Inner projections for two particles on a 4-sphere, with inverse-quartic repulsion

Two spin-½ fermions on the surface of a 4-sphere in ℝ⁵ have H = −½(∇₁² + ∇₂²) + V, with V = 20/r⁴ along the chord r, for unit radius. E is the second level of symmetry ³P°, whose states are functions of r times z₁ − z₂.

Bounds are rounded outwards (lower ones down, upper ones up); a tiny safety margin can shift even round values. Gaps come from the printed numbers.

Write the state as f(r) times the free state with orbital momenta 0 and 1. On f, H = 2 + K + V, and means ⟨…⟩ have the weight r⁵(4 − r²) on [0, 2]. Here Krᵏ = ¼k(k + 8) rᵏ − k(k + 4) rᵏ⁻², so Kr = −5/r + (9/4)r and Kr² = −12 + 5r². Its levels are 0, 5, 12, 21, … ⟨Krᵏ⟩ = 0 and ⟨r⟩ = 32/21 give ⟨r⁻¹⟩ = 24/35, ⟨r²⟩ = 12/5, ⟨r³⟩ = 128/33, ⟨r⁴⟩ = 32/5, ⟨r⁵⟩ = 1536/143, ⟨r⁶⟩ = 128/7, ⟨r⁷⟩ = 2048/65 and ⟨r⁸⟩ = 384/7.

Schwarz's inequality gives V ≥ |g⟩⟨g|/⟨g²/V⟩ for any g. Choosing g = (K − ε)f makes this weaker repulsion solvable: it lifts as many of K's levels above ε as the quadratic form G = ⟨fg⟩ + ⟨g²/V⟩ has negative directions. Try f = 1 − (5/12)r², with Kf = 5 − (25/12)r² and 1/V = r⁴/20:
⟨f²⟩ = ⟨1 − (5/6)r² + (25/144)r⁴⟩ = 1 − 2 + 10/9 = 1/9
⟨r⁴f²⟩ = ⟨r⁴ − (5/6)r⁶ + (25/144)r⁸⟩ = 32/5 − 320/21 + 200/21 = 24/35.
So G = (6/175)(ε − 5)² − (1/9)(ε − 5), negative from 5.000 to 8.241. Hence E − 2 ≥ 8.240.

At ε = 11.13, one of two levels must be lifted:
f = 1 + 0.772r − 0.825r²
g = −3.86/r − 1.23 − 6.85536r + 5.05725r²
⟨fg⟩ ≈ ⟨−3.86/r − 4.20992 − 4.62042r + 0.7796621r² + 9.559869r³ − 4.172231r⁴⟩ ≈ −1.64780
⟨g²/V⟩ ≈ ⟨0.74498r² + 0.47478r³ + 2.721814r⁴ − 1.108889r⁵ + 1.727756r⁶ − 3.466927r⁷ + 1.278789r⁸⟩ ≈ 1.64736.
G ≈ −0.00044 < 0, so E − 2 ≥ 11.13. Bazley's projection on 2, 3, 4, 8 and 16 of K's eigenfunctions gives 11.124, 11.510, 11.557, 11.594829 and 11.594864721.

Building f from the first n of 1, r, r², …, with Rayleigh–Ritz in the same, encloses E − 2. Gaps are relative to V's shift of this level, about 6.59.
n | lower | upper | gap | time
3 | 11.13 | 15.27 | 63% | 20 ms
4 | 11.56 | 11.76 | 3.0% | 20 ms
6 | 11.59438 | 11.59532 | 0.014% | 20 ms
8 | 11.59482 | 11.59496 | 0.0021% | 40 ms
12 | 11.59486439 | 11.59486503 | 9.7×10⁻⁶% | 70 ms
16 | 11.5948647578 | 11.5948647666 | 1.3×10⁻⁷% | 0.11 s
So 13.5948647578 ≤ E ≤ 13.5948647666.